The hyperfine ground state of a quantum dot with 30 nuclei

A spin 1/2, S₁, has H = Σ A S₁·I (model values, MHz) with 6 × ²⁷Al (I = 5/2, A = 40), 12 × ⁷¹Ga (I = 3/2, A = 30) and 12 × ²⁷Al (I = 5/2, A = 12). Bound the lowest energy E₀.

Bounds are rounded outwards (lower ones down, upper ones up), term by term in the sums for δ. Errors come from the printed bounds.

E₀ is at least the sum of the minima of H's parts, and for spins a ≤ b a dot product lies between −a(b+1) and ab. Nucleus by nucleus, E₀ ≥ −6×40×(1/2)×(5/2 + 1) − 12×30×(1/2)×(3/2 + 1) − 12×12×(1/2)×(5/2 + 1) = −1122.

Call the groups' total spins S₂ to S₄. A star of bonds has no sign problem, so by Perron–Frobenius the ground state has each at its largest size, K = 6×5/2 = 15 for S₂, 12×3/2 = 18 for S₃ and 12×5/2 = 30 for S₄. Lieb–Mattis gives its total spin, S = |15 + 18 + 30 − 1/2| = 125/2. The collinear state gives E₀ ≤ −(1/2)×(40×15 + 30×18 + 12×30) = −750, and group by group E₀ ≥ −40×(1/2)×(15 + 1) − 30×(1/2)×(18 + 1) − 12×(1/2)×(30 + 1) = −791.

Slice the couplings into nested layers, each with one coupling to a sum of spins S(…):
  10 S₁·S₂ ≥ −10×(1/2)×(15 + 1) = −80
  18 S₁·S(2,3) ≥ −18×(1/2)×(33 + 1) = −306
  12 S₁·S(2,3,4) ≥ −12×(1/2)×(63 + 1) = −384
So E₀ ≥ −770.

For spin 1/2 and A > 0 the ground state has every group up and the central spin down, mixed with single flip-flops. Its energy is −ΣAK/2 − δ, where the secular equation reads δ = Σ A²K/(2ΣAK + 2δ − A). Here 2ΣAK = 3000 and A²K = 40²×15 = 24000, 30²×18 = 16200, 12²×30 = 4320. The right side falls with δ, so upper and lower bounds alternate, starting from half the largest A:
  δ ≤ 20 gives δ ≥ 24000/3000 + 16200/3010 + 4320/3028 ≥ 8 + 5.38 + 1.42 = 14.8
  δ ≥ 14.8 gives δ ≤ 24000/2989.6 + 16200/2999.6 + 4320/3017.6 ≤ 8.03 + 5.41 + 1.44 = 14.88
So E₀ ≥ −(3000/4 + 14.88) = −764.88, and E₀ ≤ −764.8.

From above, couple spins of sizes a and b to c (a ⊗ b → c), step by step. In a coupled state Sᵢ acts as gᵢS(X) (projection theorem), with g = 1 at first. Joining X to Y adds the energy G times the product S(X)·S(Y), where G = Σ A gᵢgⱼ over the bonds between them:
  Align S(2,3,4) to 63: g = 5/21 for spin 15, 2/7 for spin 18 and 10/21 for spin 30.
  S₁ with S(2,3,4), 1/2 ⊗ 63 → 125/2: product (3968.75 − 0.75 − 4032)/2 = −32, G = 40×(5/21) + 30×(2/7) + 12×(10/21) = 500/21, energy −16000/21.
So E₀ ≤ −16000/21, with S = 125/2.

Diagonalizing 4 states certifies −764.860 ≤ E₀ ≤ −764.859 MHz. Measured from the upper end, and relative to the 14.859 that it gains below the collinear state, the errors are 2404% for nuclei, 176% for groups, 35% for layers, 0.14% for δ's lower bound on E₀ and 20% for the coupled state. At total Sᶻ = 125/2, ⟨Sᶻ⟩ ≈ −0.490 for S₁, 14.995 for S₂, 17.996 for S₃ and 29.999 for S₄.